Choosing among the T1 and T2′ conditions

Example 1: NiN⁻ (singlet), in 6-31G

NiN⁻. Its nuclei are fixed at these points, in Å:
Ni 0 0 −0.312
N 0 0 1.248
We keep 16 electrons in 26 localized RHF/6-31G orbitals, and freeze 20 core electrons. Filled in Hartree–Fock: 1 = dyz(Ni), 2 = dxz(Ni), 3 = dxy(Ni), 4 = dx²−y²(Ni), 5 = s(Ni), 6 = σ(Ni–N), 7 = s(N), 8 = py(N). Empty: 9 = σ*(Ni–N), 10 = px(N). Outer (empty, and beyond the valence shells): 11–22 = s, px, py, pz, px′, py′, pz′, dxy, dyz, dz², dxz, dx²−y² on Ni; 23–26 = s, px, py, pz on N.

H is the Hamiltonian in these orbitals, defined by its integrals rounded to doubles, and E₀ is its lowest singlet energy, in this finite basis and not the continuum. Energies are in millihartree, measured from the Hartree–Fock energy, rounded to −1560.72442 hartree. Hartree–Fock means the solution that our iterations reach, which need not be the lowest. Bounds are proved, rounding errors included, and other numbers are only computed. The bounds are rounded outwards, and the windows between them come from the printed numbers. A solve can stop short of its optimum, usually by under 0.1 millihartree, so two solves of the same program can differ slightly.

A lower bound L comes from a semidefinite program that writes H − L as a sum of squares, plus terms that vanish at this electron number and spin. The P, Q and G conditions supply the squares O†O in which O is a sum of terms a_p a_q (P), of terms a†_p a†_q (Q), or of terms a†_p a_q and a constant (G). The T2′ condition supplies (C + u)†(C + u) + (C + v)(C + v)†, whose three-body parts cancel. Here C is a sum of cubic terms a†_p a_q a_r, and u and v are sums of single annihilators. The T1 condition supplies C†C + CC† with C a sum of terms a_p a_q a_r. For a singlet, T1 and T2′ each split by the spin of C, into a doublet and a quartet part. The quartet part of T2′ has no u or v, so it is plain T2. The dual program minimizes the energy over one- and two-electron density matrices that give the vanishing terms a zero mean and no allowed square a negative one. No real state need have these relaxed density matrices. A square's mean is a quadratic form in its coefficients, so each condition says that this form's matrix has no negative eigenvalue. To write it, we normal-order the terms with respect to Hartree–Fock, and count distinct products of spin-orbital operators as orthonormal.

An upper bound comes from a trial state, for which we try two or more choices of orbitals and starting point, suggested by a rough solve with the whole T2′ doublet, and keep the most promising. Apart from the bound, we compute the state's second-order perturbation correction, from a random sample of its terms if there are too many to sum.

A selected-CI trial state of about 1 million determinants in localized orbitals gives E₀ ≤ −461.4, and second-order perturbation theory would lower its energy by 8.9. P and G alone give E₀ ≥ −728.0, so the window between the bounds is 266.6 wide.

P, Q, G and the whole T2′ doublet give E₀ ≥ −503.5, a window of 42.1. With all of T1 and the T2 quartet as well, E₀ ≥ −501.0, a window of 39.6.

In full, the cubic conditions have 5850 rows (T1 doublet), 2600 rows (T1 quartet), 17576 rows (T2′ doublet) and 8450 rows (T2 quartet), one for each independent cubic term. We now start again without them, and add only some at a time, chosen by where their three orbital indices lie. Each round tries several additions, and keeps the one that gains most per new row. We stop after nine rounds, or sooner if we have fewer than four additions to try, or if what is left to gain is under 3% of the rise from our first bound to the whole T2′ doublet's. The sets of orbitals are these.
set | what it holds | orbitals
occupied | the filled orbitals | 1–8
valence | the valence orbitals | 1–10
Ni | the orbitals that involve Ni | 1–6, 9, 11–22
correlated | the orbitals whose occupation changes most in the trial state | 2, 5–10, 13

Before trying a change, we find the lowest and the fifth-lowest eigenvalue of the enlarged matrix at the present relaxed density matrices, in thousandths. A negative eigenvalue is a violation, and any above −0.05 is shown as 0.

For each cubic condition we consider all its rows, those with a repeated index, and those with at least one, two or three indices in each set. A round's candidates are the ones that would add at least 20 rows and at least 25% to our cubic rows, with only one of each size for each condition. If there are more than nine, we make a quick estimate of the lowest eigenvalue with each, and try the six with the lowest ratio of that to √(new rows), and three others at random. We also try Q in every round until we add it.

Round 1. We try Q and 9 of the 43 candidates.
addition | new rows | lowest eigenvalue | fifth
(a) Q, in full | 676 | −460.4 | −68.6
(b) T1 doublet, all three indices in the correlated set | 168 | −173.9 | −32.7
(c) T1 doublet, all three indices in the valence set | 330 | −243.1 | −39.7
(d) T1 doublet, a repeated index | 650 | −408.7 | −407.7
(e) T1 quartet, all three indices in the correlated set | 56 | −27.7 | 0
(f) T2′ doublet, all three indices in the correlated set | 512 | −252.8 | −123.2
(g) T2′ doublet, all three indices in the valence set | 1000 | −520.0 | −439.2
(h) T2′ doublet, at least one index in the valence set | 13480 | −543.9 | −470.9
(i) T2′ doublet, a repeated index | 1976 | −465.0 | −416.2
(j) T2 quartet, at least two indices in the valence set | 2770 | −135.2 | −103.8
Gains (here and below, from the unrounded bounds), largest first: (h) 208, (a) 98.6, (g) 79.0, (i) 69.3, (d) 36.7, (f) 32.3, (j) 29.0, (b) 15.7, (c) 7.2, (e) 0.45.
We add (a), which gives E₀ ≥ −629.3, a window of 167.9.

Round 2, with 676 rows of Q. We try 9 of the 43 candidates.
addition | new rows | lowest eigenvalue | fifth
(a) T1 doublet, at least two indices in the correlated set | 1320 | −24.9 | −13.2
(b) T1 quartet, all three indices in the Ni set | 969 | −1.9 | 0
(c) T2′ doublet, at least two indices in the correlated set | 3968 | −63.7 | −53.1
(d) T2′ doublet, at least one index in the correlated set | 11744 | −110.2 | −81.9
(e) T2′ doublet, all three indices in the valence set | 1000 | −36.1 | −24.1
(f) T2′ doublet, at least two indices in the valence set | 5800 | −77.7 | −68.6
(g) T2′ doublet, at least one index in the valence set | 13480 | −117.4 | −85.4
(h) T2′ doublet, in full | 17576 | −118.1 | −86.8
(i) T2 quartet, at least one index in the Ni set | 8303 | −24.1 | −17.5
Gains, largest first: (h) 126, (g) 122, (d) 95.4, (f) 89.5, (c) 42.4, (i) 19.1, (e) 8.2, (a) 2.8, (b) 0.05.
We add (f), which gives E₀ ≥ −539.9, a window of 78.5.

Round 3, with 676 rows of Q and 5800 rows of T2′ doublet. We try 9 of the 27 candidates.
addition | new rows | lowest eigenvalue | fifth
(a) T1 doublet, at least two indices in the valence set | 1930 | −7.0 | −3.5
(b) T1 doublet, all three indices in the Ni set | 2280 | −1.6 | −1.3
(c) T2′ doublet, at least one index in the occupied set | 6144 | −27.2 | −10.8
(d) T2′ doublet, at least one index in the valence set | 7680 | −29.6 | −12.0
(e) T2′ doublet, all three indices in the Ni set | 4752 | −26.7 | −6.8
(f) T2′ doublet, at least two indices in the Ni set | 9792 | −31.7 | −10.7
(g) T2′ doublet, at least one index in the Ni set | 11568 | −32.5 | −12.6
(h) T2′ doublet, at least one index in the correlated set | 6376 | −29.6 | −11.1
(i) T2 quartet, in full | 8450 | −1.9 | −0.8
Gains, largest first: (g) 34.6, (d) 32.4, (f) 30.0, (h) 29.9, (c) 25.3, (e) 18.7, (a) 1.4, (b) 0.56, (i) 0.07.
We add (h), which gives E₀ ≥ −510.0, a window of 48.6.

Round 4, with 676 rows of Q and 12176 rows of T2′ doublet. We try 9 of the 14 candidates.
addition | new rows | lowest eigenvalue | fifth
(a) T1 doublet, at least one index in the correlated set | 3912 | −5.1 | −2.6
(b) T1 doublet, at least one index in the valence set | 4490 | −5.3 | −2.7
(c) T1 doublet, in full | 5850 | −5.7 | −3.1
(d) T2′ doublet, at least two indices in the Ni set | 4664 | −3.5 | −2.1
(e) T2′ doublet, at least one index in the Ni set | 5336 | −4.0 | −2.2
(f) T2′ doublet, in full | 5400 | −4.0 | −2.3
(g) T2 quartet, at least one index in the valence set | 6530 | −0.6 | −0.3
(h) T2 quartet, at least one index in the Ni set | 8303 | −0.7 | −0.4
(i) T2 quartet, in full | 8450 | −0.7 | −0.4
Gains, largest first: (e) 6.4, (f) 6.4, (d) 6.1, (c) 2.7, (b) 2.0, (a) 1.0, (i) 0.01, (g) 0.00, (h) 0.00.
We add (d), which gives E₀ ≥ −503.9, a window of 42.5.

Example 2: the azide ion with its N1–N2–N3 angle at 135°, in 6-31G

The definitions and methods carry over from above, with every symbol now referring to this example.

The azide ion (N₃⁻, SMILES [N-]=[N+]=[N-], with its heavy atoms numbered from the left), with its N1–N2–N3 angle set to 135°. Its nuclei are fixed at these points, in Å:
N1 0 −1.07 0.148
N2 0 0 −0.296
N3 0 1.07 0.148
We keep 16 electrons in 24 localized RHF/6-31G orbitals, and freeze 6 core electrons. Filled in Hartree–Fock: 1 = sp(N1), 2 = σ(N1–N2), 3 = π(N1–N2), 4 = πx(N1–N2), 5 = σ(N2–N3), 6 = π(N2–N3), 7 = πx(N2–N3), 8 = sp(N3). Empty: 9 = σ*(N1–N2), 10 = πx*(N1–N2–N3), 11 = σ*(N1–N2–N3), 12 = σ*(N2–N3). Outer (empty, and beyond the valence shells): 13–16 = s, px, py, pz on N1; 17–20 = s, px, py, pz on N2; 21–24 = s, px, py, pz on N3.

Energies are in millihartree, measured from the Hartree–Fock energy, rounded to −163.07556 hartree.

A selected-CI trial state of about 2 million determinants in natural orbitals gives E₀ ≤ −382.1, and second-order perturbation theory would lower its energy by 3.0. P and G alone give E₀ ≥ −533.1, so the window between the bounds is 151.0 wide.

P, Q, G and the whole T2′ doublet give E₀ ≥ −389.7, a window of 7.6. All of T1 and the T2 quartet add less than 0.1 to that.

In full, the cubic conditions have 4600 rows (T1 doublet), 2024 rows (T1 quartet), 13824 rows (T2′ doublet) and 6624 rows (T2 quartet), one for each independent cubic term. The sets of orbitals are these.
set | what it holds | orbitals
occupied | the filled orbitals | 1–8
valence | the valence orbitals | 1–12
π | the π bonds and antibonds | 3, 4, 6, 7, 10
correlated | the orbitals whose occupation changes most in the trial state | 3, 4, 6, 7, 10, 11

Round 1. We try Q and 9 of the 54 candidates.
addition | new rows | lowest eigenvalue | fifth
(a) Q, in full | 576 | −172.5 | −27.5
(b) T1 doublet, all three indices in the valence set | 572 | −165.7 | −78.6
(c) T1 doublet, all three indices in the π set | 40 | −42.3 | 0
(d) T1 doublet, all three indices in the correlated set | 70 | −59.1 | −2.4
(e) T1 doublet, in full | 4600 | −172.9 | −172.1
(f) T2′ doublet, all three indices in the π set | 125 | −89.6 | −33.7
(g) T2′ doublet, all three indices in the correlated set | 216 | −106.7 | −41.5
(h) T2 quartet, at least two indices in the valence set | 3312 | −57.6 | −48.0
(i) T2 quartet, all three indices in the π set | 50 | −40.3 | −8.2
(j) T2 quartet, at least one index in the correlated set | 3870 | −57.8 | −48.5
Gains (here and below, from the unrounded bounds), largest first: (e) 67.4, (h) 39.9, (a) 38.6, (j) 37.0, (b) 28.5, (g) 6.1, (f) 2.4, (i) 1.6, (d) 1.2, (c) 0.47.
We add (a), which gives E₀ ≥ −494.5, a window of 112.4.

Round 2, with 576 rows of Q. We try 9 of the 54 candidates.
addition | new rows | lowest eigenvalue | fifth
(a) T2′ doublet, at least two indices in the occupied set | 3584 | −34.6 | −16.9
(b) T2′ doublet, all three indices in the valence set | 1728 | −31.5 | −19.1
(c) T2′ doublet, all three indices in the π set | 125 | −8.0 | −2.9
(d) T2′ doublet, at least one index in the π set | 6965 | −42.0 | −24.0
(e) T2′ doublet, all three indices in the correlated set | 216 | −12.5 | −6.6
(f) T2 quartet, all three indices in the occupied set | 224 | −3.4 | −1.3
(g) T2 quartet, at least one index in the occupied set | 4704 | −14.3 | −11.0
(h) T2 quartet, at least one index in the π set | 3375 | −14.4 | −10.4
(i) T2 quartet, all three indices in the correlated set | 90 | −5.6 | −2.5
Gains, largest first: (d) 54.1, (a) 45.6, (g) 29.4, (b) 23.2, (h) 15.4, (e) 0.77, (f) 0.28, (i) 0.27, (c) 0.22.
We add (b), which gives E₀ ≥ −471.2, a window of 89.1.

Round 3, with 576 rows of Q and 1728 rows of T2′ doublet. We try 9 of the 39 candidates.
addition | new rows | lowest eigenvalue | fifth
(a) T1 doublet, at least one index in the occupied set | 3240 | −4.5 | −3.4
(b) T1 doublet, at least one index in the valence set | 4028 | −4.9 | −3.9
(c) T2′ doublet, at least one index in the occupied set | 8064 | −21.1 | −15.9
(d) T2′ doublet, at least two indices in the valence set | 5184 | −14.9 | −11.9
(e) T2′ doublet, at least one index in the valence set | 10368 | −22.5 | −17.0
(f) T2′ doublet, at least one index in the π set | 5580 | −16.1 | −12.2
(g) T2′ doublet, at least one index in the correlated set | 6480 | −17.9 | −13.9
(h) T2′ doublet, in full | 12096 | −22.6 | −17.3
(i) T2 quartet, in full | 6624 | −4.8 | −4.5
Gains, largest first: (h) 81.5, (e) 81.1, (c) 76.0, (d) 60.4, (g) 59.1, (f) 53.7, (i) 18.8, (b) 11.1, (a) 4.3.
We add (d), which gives E₀ ≥ −410.8, a window of 28.7.

Round 4, with 576 rows of Q and 6912 rows of T2′ doublet. We try 9 of the 19 candidates.
addition | new rows | lowest eigenvalue | fifth
(a) T1 doublet, at least two indices in the valence set | 2300 | −1.3 | −0.7
(b) T1 doublet, at least one index in the valence set | 4028 | −2.0 | −1.4
(c) T1 quartet, in full | 2024 | −1.3 | −0.9
(d) T2′ doublet, at least one index in the occupied set | 3456 | −5.1 | −2.8
(e) T2′ doublet, at least one index in the valence set | 5184 | −5.5 | −3.3
(f) T2′ doublet, at least one index in the π set | 2160 | −4.4 | −2.5
(g) T2′ doublet, at least one index in the correlated set | 2592 | −4.6 | −2.9
(h) T2′ doublet, in full | 6912 | −5.7 | −3.5
(i) T2 quartet, at least two indices in the valence set | 3312 | −0.4 | 0
Gains, largest first: (h) 21.0, (e) 20.7, (d) 18.3, (g) 14.9, (f) 14.0, (b) 1.8, (a) 0.45, (c) 0.22, (i) 0.02.
We add (f), which gives E₀ ≥ −396.7, a window of 14.6.

Round 5, with 576 rows of Q and 9072 rows of T2′ doublet. We try 9 of the 14 candidates.
addition | new rows | lowest eigenvalue | fifth
(a) T1 doublet, at least one index in the occupied set | 3240 | −0.3 | 0
(b) T1 doublet, at least two indices in the valence set | 2300 | −0.3 | −0.1
(c) T1 doublet, at least one index in the valence set | 4028 | −1.1 | −0.6
(d) T1 doublet, at least one index in the correlated set | 2662 | 0 | 0
(e) T1 doublet, in full | 4600 | −1.3 | −0.7
(f) T2′ doublet, at least one index in the valence set | 3024 | −1.7 | −1.0
(g) T2′ doublet, in full | 4752 | −2.3 | −1.1
(h) T2 quartet, at least one index in the occupied set | 4704 | −0.2 | 0
(i) T2 quartet, at least one index in the π set | 3375 | 0 | 0
Gains, largest first: (g) 7.0, (f) 6.7, (e) 0.85, (c) 0.61, (a) 0.00, (b) 0.00, (d) 0.00, (h) 0.00, (i) 0.00.
We add (f), which gives E₀ ≥ −390.1, a window of 8.0.

Example 3: silylamine with its Si–H7 bond stretched to 1.65 Å, in 6-31G

The definitions and methods carry over from above, with every symbol now referring to this example.

Silylamine (H₅NSi, SMILES N[SiH3]), with its Si–H7 bond stretched from 1.46 to 1.65 Å. Its nuclei are fixed at these points, in Å:
N 0.071 0.018 −1.142
Si −0.008 −0.015 0.579
H3 −0.117 −0.831 −1.651
H4 −0.338 0.799 −1.63
H5 0.841 −1.136 0.973
H6 −1.353 −0.205 1.144
H7 0.58 1.45 1.06
We keep 14 electrons in 26 localized RHF/6-31G orbitals, and freeze 12 core electrons. Filled in Hartree–Fock: 1 = sp(N), 2 = σ(N–Si), 3 = σ(N–H3), 4 = σ(N–H4), 5 = σ(Si–H5), 6 = σ(Si–H6), 7 = σ(Si–H7). Empty: 8 = σ*(N–Si), 9 = σ*(N–H3), 10 = σ*(N–H4), 11 = σ*(Si–H5), 12 = σ*(Si–H6), 13 = σ*(Si–H7). Outer (empty, and beyond the valence shells): 14–17 = s, px, py, pz on N; 18–21 = s, px, py, pz on Si; 22 = s on H3; 23 = s on H4; 24 = s on H5; 25 = s on H6; 26 = s on H7.

Energies are in millihartree, measured from the Hartree–Fock energy, rounded to −346.19857 hartree.

A selected-CI trial state of about 1 million determinants in localized orbitals gives E₀ ≤ −198.2, and second-order perturbation theory would lower its energy by 1.2. P and G alone give E₀ ≥ −265.5, so the window between the bounds is 67.3 wide.

P, Q, G and the whole T2′ doublet give E₀ ≥ −201.0, a window of 2.8. All of T1 and the T2 quartet add less than 0.1 to that.

In full, the cubic conditions have 5850 rows (T1 doublet), 2600 rows (T1 quartet), 17576 rows (T2′ doublet) and 8450 rows (T2 quartet), one for each independent cubic term. The sets of orbitals are these.
set | what it holds | orbitals
occupied | the filled orbitals | 1–7
empty | the empty orbitals | 8–26
Si | the orbitals that involve Si | 2, 5–8, 11–13, 18–21
correlated | the orbitals whose occupation changes most in the trial state | 7, 13

Round 1. We try Q and 9 of the 51 candidates.
addition | new rows | lowest eigenvalue | fifth
(a) Q, in full | 676 | −44.5 | −5.4
(b) T1 doublet, all three indices in the Si set | 572 | −20.6 | −18.5
(c) T1 doublet, at least one index in the correlated set | 1250 | −34.6 | −9.1
(d) T1 doublet, a repeated index | 650 | −37.7 | −37.3
(e) T2′ doublet, all three indices in the occupied set | 343 | −16.8 | −13.6
(f) T2′ doublet, all three indices in the Si set | 1728 | −40.1 | −22.1
(g) T2′ doublet, at least one index in the Si set | 14832 | −54.8 | −40.9
(h) T2′ doublet, a repeated index | 1976 | −42.6 | −40.3
(i) T2 quartet, all three indices in the empty set | 3249 | −3.2 | −1.9
(j) T2 quartet, at least one index in the correlated set | 1826 | −14.0 | −7.8
Gains (here and below, from the unrounded bounds), largest first: (g) 47.0, (h) 15.8, (f) 12.0, (a) 9.1, (d) 5.6, (c) 4.9, (b) 4.4, (j) 4.2, (i) 0.74, (e) 0.47.
We add (a), which gives E₀ ≥ −256.3, a window of 58.1.

Round 2, with 676 rows of Q. We try 9 of the 51 candidates.
addition | new rows | lowest eigenvalue | fifth
(a) T1 doublet, all three indices in the Si set | 572 | −9.3 | −7.2
(b) T1 quartet, at least one index in the occupied set | 1631 | −3.8 | −3.2
(c) T2′ doublet, at least two indices in the occupied set | 3136 | −25.4 | −15.3
(d) T2′ doublet, all three indices in the Si set | 1728 | −22.1 | −16.1
(e) T2′ doublet, at least two indices in the Si set | 7776 | −29.5 | −21.9
(f) T2′ doublet, at least one index in the correlated set | 3752 | −25.4 | −14.4
(g) T2′ doublet, a repeated index | 1976 | −16.2 | −12.2
(h) T2′ doublet, in full | 17576 | −34.9 | −29.8
(i) T2 quartet, at least one index in the empty set | 8303 | −10.7 | −8.9
Gains, largest first: (h) 55.4, (c) 33.3, (e) 24.0, (i) 22.3, (d) 9.8, (g) 9.1, (f) 8.0, (b) 2.9, (a) 2.6.
We add (c), which gives E₀ ≥ −223.0, a window of 24.8.

Round 3, with 676 rows of Q and 3136 rows of T2′ doublet. We try 9 of the 34 candidates.
addition | new rows | lowest eigenvalue | fifth
(a) T1 doublet, all three indices in the empty set | 2280 | 0 | 0
(b) T1 quartet, in full | 2600 | −1.8 | −1.2
(c) T2′ doublet, at least one index in the occupied set | 7581 | −7.8 | −5.0
(d) T2′ doublet, in full | 14440 | −9.7 | −6.2
(e) T2′ doublet, all three indices in the Si set | 1280 | −5.9 | −3.4
(f) T2′ doublet, at least two indices in the Si set | 6080 | −8.6 | −4.8
(g) T2′ doublet, at least one index in the Si set | 12020 | −9.5 | −5.7
(h) T2′ doublet, at least one index in the correlated set | 2776 | −5.6 | −3.0
(i) T2 quartet, all three indices in the Si set | 792 | −1.0 | −0.3
Gains, largest first: (d) 22.0, (c) 20.5, (g) 16.2, (f) 10.8, (e) 5.6, (h) 4.6, (b) 0.50, (i) 0.12, (a) 0.00.
We add (e), which gives E₀ ≥ −217.4, a window of 19.2.

Round 4, with 676 rows of Q and 4416 rows of T2′ doublet. We try 9 of the 30 candidates.
addition | new rows | lowest eigenvalue | fifth
(a) T1 doublet, all three indices in the empty set | 2280 | 0 | 0
(b) T2′ doublet, at least one index in the occupied set | 6813 | −5.1 | −3.2
(c) T2′ doublet, all three indices in the empty set | 6347 | −2.2 | −1.8
(d) T2′ doublet, in full | 13160 | −6.2 | −4.1
(e) T2′ doublet, at least one index in the Si set | 10740 | −4.8 | −3.2
(f) T2′ doublet, at least one index in the correlated set | 2280 | −2.4 | −1.1
(g) T2′ doublet, a repeated index | 1172 | −1.7 | −1.4
(h) T2 quartet, at least two indices in the occupied set | 1477 | −1.5 | −0.1
(i) T2 quartet, in full | 8450 | −2.0 | −1.4
Gains, largest first: (d) 16.4, (b) 15.3, (e) 10.7, (c) 5.7, (g) 4.6, (f) 2.4, (i) 2.4, (h) 0.62, (a) 0.00.
We add (g), which gives E₀ ≥ −212.8, a window of 14.6.

Round 5, with 676 rows of Q and 5588 rows of T2′ doublet. We try 9 of the 27 candidates.
addition | new rows | lowest eigenvalue | fifth
(a) T1 doublet, at least one index in the empty set | 5738 | −1.9 | −1.0
(b) T1 doublet, in full | 5850 | −2.0 | −1.1
(c) T1 quartet, at least one index in the occupied set | 1631 | −0.5 | −0.1
(d) T2′ doublet, at least one index in the occupied set | 6510 | −3.9 | −2.4
(e) T2′ doublet, in full | 11988 | −4.7 | −2.7
(f) T2′ doublet, at least two indices in the Si set | 4464 | −2.2 | −1.3
(g) T2′ doublet, at least one index in the Si set | 10008 | −3.8 | −2.4
(h) T2 quartet, at least two indices in the occupied set | 1477 | −0.6 | 0
(i) T2 quartet, at least one index in the occupied set | 5201 | −0.8 | −0.3
Gains, largest first: (e) 11.8, (d) 11.1, (g) 8.6, (f) 4.4, (b) 1.2, (a) 0.94, (i) 0.39, (h) 0.14, (c) 0.01.
We add (d), which gives E₀ ≥ −201.7, a window of 3.5.